Ground state of 22 particles with the inverse-cube repulsion 1/r³ in a hard-walled ball

22 identical classical particles are confined to the ball ρ ≤ 1 in 3 dimensions. Each of the 231 pairs adds v = 1/r³, with r the straight-line distance. Enclose the lowest energy E₀ over all configurations.

Bounds are rounded outwards (lower ones down, upper ones up). Gaps come from the printed bounds, and shares of the gap are rounded so that they add up.

The tangent in r² at r = 1.45 gives v ≥ 0.82004 − 0.23402r² (rounded outwards). All points lie in a ball of squared radius 1, so Σ_pairs r² ≤ 484, and E₀ ≥ 76.1.

The best of 600 numerical descents (point group Td), with its particles grouped by ρ, and with distances and energies from the unrounded positions:
particles | ρ | nearest r | Σv within
22 | 1 | 0.74 to 0.77 | 169.83
The total, verified and rounded up, gives E₀ ≤ 169.9.

Let K(x, x′) = Σ_m K_m(ρ, ρ′) P_m(cos γ), with Legendre polynomials of the angle γ at the centre. If each K_m is a positive semidefinite form in a few functions of ρ, then Σ_ij K, with i = j included, is a sum of squares. Subtracting it and sharing the one-body terms among the pairs gives E₀ ≥ 231 min [v − 2K(x, x′) + W(x) + W(x′)] with W = −K(x, x)/21. With functions adapted to the trial configuration above, a semidefinite program picks K at sampled positions, and the minimum is then bounded rigorously on small cells that cover all positions. Its dual, the relaxed optimum, is a pair distribution that no configuration need have. The table gives its (uncertified) particle count and mean ρ. Gaps are relative to 22a|v′(a)| = 162, with a = 0.742 the median nearest distance.
functions for m = 0, 1, … | relaxed optimum | lower bound | gap | seconds
3 1 1 1 | 22 at 1 | 133.8 | 22% | 5.9
4 2 2 1 1 1 | 22 at 1 | 162.6 | 4.5% | 4.7
4 3 2 2 2 1 1 | 22 at 1 | 167.2 | 1.7% | 4.8
5 4 3 3 2 2 1 1 1 0 1 | 22 at 1 | 168.2 | 1.0% | 5.4
6 4 4 3 3 2 2 2 2 1 1 1 1 | 22 at 1 | 168.4 | 0.93% | 7.2

A harmonic costs nothing on a thin shell where its own sum vanishes. On the trial's largest row, the unrounded angles give Σ_ij P_m(cos γ) = 0, 0, 0.09, 0.04, 0, 0.07, 9.06, 82.59, 62.78, 1.95, 3.23, 11.03 for m = 1 to 12. Of the best kernel's gap of 1.5 (with shares from unrounded values), 40% is the trial's Σ_ij K, led by m = 7 (25%) and m = 3 (6%). Passing from sampled positions to whole cells loses 5%, and the rest is pairs above the minimum.

In all, 168.4 ≤ E₀ ≤ 169.9, a gap of 0.93% against the tangent's 58%.